Weighted cluster bounds for the Kondo–Heisenberg model on the anisotropic triangular lattice at n = 1

Spin-½ electrons move on an infinite two-dimensional lattice. Each site i also has a localized spin ½, labelled i′. The bond vectors, in the lattice basis, are of two types:
  α (sides): (1,0), (0,1), with t = 1, J′ = 0.5
  β (one diagonal): (1,1), with t = 0.5, J′ = 0.12
Each site has six bonds.

  H = Σ_bonds [−t T_ij + J′ S_i′·S_j′] + Σ_sites J_K S_i·S_i′,

with T_ij = Σ_σ (c†_iσ c_jσ + h.c.), n_i = n_i↑ + n_i↓ and S_i the spin at i. Here J_K = −2. There is n = 1 electron per site, and e is the ground-state energy per site. How well do clusters of 2 to 5 sites bound e from below?

Bounds are rounded outwards (lower ones down, upper ones up), and levels are rounded down unless marked “about”. Unless stated otherwise, gaps and percentages come from the printed numbers.

Single bonds. Sharing each site's terms equally among its bonds writes H as a sum of two-site operators h.
  α, 2 per cell: h = −T_12 + 0.5 S_1′·S_2′ − (1/3)(S_1·S_1′ + S_2·S_2′). With N = 0 to 4 electrons the lowest levels are −0.375, −1/24 − (1/12)√259 ≥ −1.3828, −2.3897, −1/24 − (1/12)√259 ≥ −1.3828 and −0.375.
  β, 1 per cell: h = −0.5 T_12 + 0.12 S_1′·S_2′ − (1/3)(S_1·S_1′ + S_2·S_2′). The levels are −0.09, −0.6060, −1.1186, −0.6060 and −0.09.
The minima add, so e ≥ 2 × (−2.3897) − 1.1186 = −5.8980.

Upper bounds come from trial states. Uncorrelated sites, filled at random so as to minimize just the on-site terms, have energy −0.5. A Fermi sea among frozen local spins (hardly any net spin) gives e ≤ −2.0151. Separate strips holding 11/15 of the bonds, in matrix-product states of bond dimension 50, give e ≤ −1.7210. A gap is the distance from a lower bound to −2.0151, relative to the energy −0.5 + 2.0151 = 1.5151 gained over the uncorrelated sites.

Anderson's clusters. Averaging a ground state over the lattice's symmetries keeps its energy and gives equivalent terms equal means. So if a cluster operator h has the same total coefficient, for each type of term, as one cell of H − μ Σ n_i, then e − μ = ⟨h⟩, which is at least the lowest level λ of h over all sectors of particle number and Sᶻ. Each bound has its own best μ, and a cluster's means refer to a mixture of the lowest states of h with the right density. The table gives the lower bound on e when each total is shared equally, and when the shares are optimized. Sites are named by position, so 10 is the site at (1,0).
row | sites | shape | bonds | largest sector | equal weights | optimized | gap | seconds
(a) | 00 01 11 | triangle | 2α 1β | 56 | −3.5083 | −3.3820 | 90% | <0.1
(b) | 00 01 10 11 | two triangles | 4α 1β | 346 | −3.0744 | −2.8425 | 55% | 0.2
(c) | 00 01 02 11 12 | three triangles | 5α 2β | 2252 | −2.9260 | −2.7437 | 48% | 12
Optimized, (b) with 4 sites beats every equal-weight row.

Number the sites as listed, from 1. Row (a) has bonds α 12 23, β 13. Its optimized weights, at μ = 2, round to
  h = −2(T_12 + T_23)/2 − 0.5 T_13 − 2 S_2·S_2′ + (S_1′·S_2′ + S_2′·S_3′)/2 + 0.12 S_1′·S_3′ − (n_1 + n_3)/2 − n_2.
With 0, 1, 2, … electrons the lowest levels are about −0.47, −3.16, −5.382, −5.382, −5.382, −5.16, −4.47. The proved minimum gives e ≥ −5.3820 + 2 = −3.3820.

Row (b) has bonds α 12 13 24 34, β 14. In its certificate, at μ = 0.97, h is the sum over rows of the coefficient times the average of the operators.
operators | equal share | mean at equal shares (uncertified) | optimized coefficient, rounded
S_i·S_i′, total −2:
  S_1·S_1′, S_4·S_4′ | 1/2 | 0.04 | −1.25
  S_2·S_2′, S_3·S_3′ | 1/2 | 0.05 | −0.75
n_i, total −0.97:
  n_1, n_4 | 1/2 | 0.63 | −0.83
  n_2, n_3 | 1/2 | 1.37 | −0.14
The terms that leave no choice add −2(T_12 + T_13 + T_24 + T_34)/4 − 0.5 T_14 + (S_1′·S_2′ + S_1′·S_3′ + S_2′·S_4′ + S_3′·S_4′)/4 + 0.12 S_1′·S_4′.
The levels are about −0.47, −2.09, −3.66, −3.777, −3.814, −3.808, −3.64, −3.03, −2.41. The proved minimum gives e ≥ −3.8142 + 0.97 = −2.8442. A separate certificate, not shown, has less rounded coefficients, and its own minimum over all particle numbers gives −2.8425. Equal weights let ⟨n_2⟩ exceed ⟨n_1⟩ by 0.74, and the optimum brings both to about 1.00.

Reweighting (b) gains 0.2319, or 22% of its gap at equal weights. By the unrounded bounds of separate runs, reweighting only n_i gives over 99% of that gain and only S_i·S_i′ gives 1%.

The gap 0.8274 of (b) splits among the terms of H by the difference of their uncertified means:
term | coefficient per site | mean in the bound | in the best trial state | part of the gap
T_ij on α bonds | −2 | 0.914 | 0.754 | 0.320
T_ij on β bonds | −0.5 | 0.760 | 0.265 | 0.248
S_i·S_i′ | −2 | 0.100 | 0.078 | 0.044
S_i′·S_j′ on α bonds | 1 | −0.464 | −0.250 | 0.214
S_i′·S_j′ on β bonds | 0.12 | 0.246 | 0.250 | 0.0005

Result: −2.7437 ≤ e ≤ −2.0151, a gap of 48%. The lower bound comes from row (c), by a separate certificate that is not shown.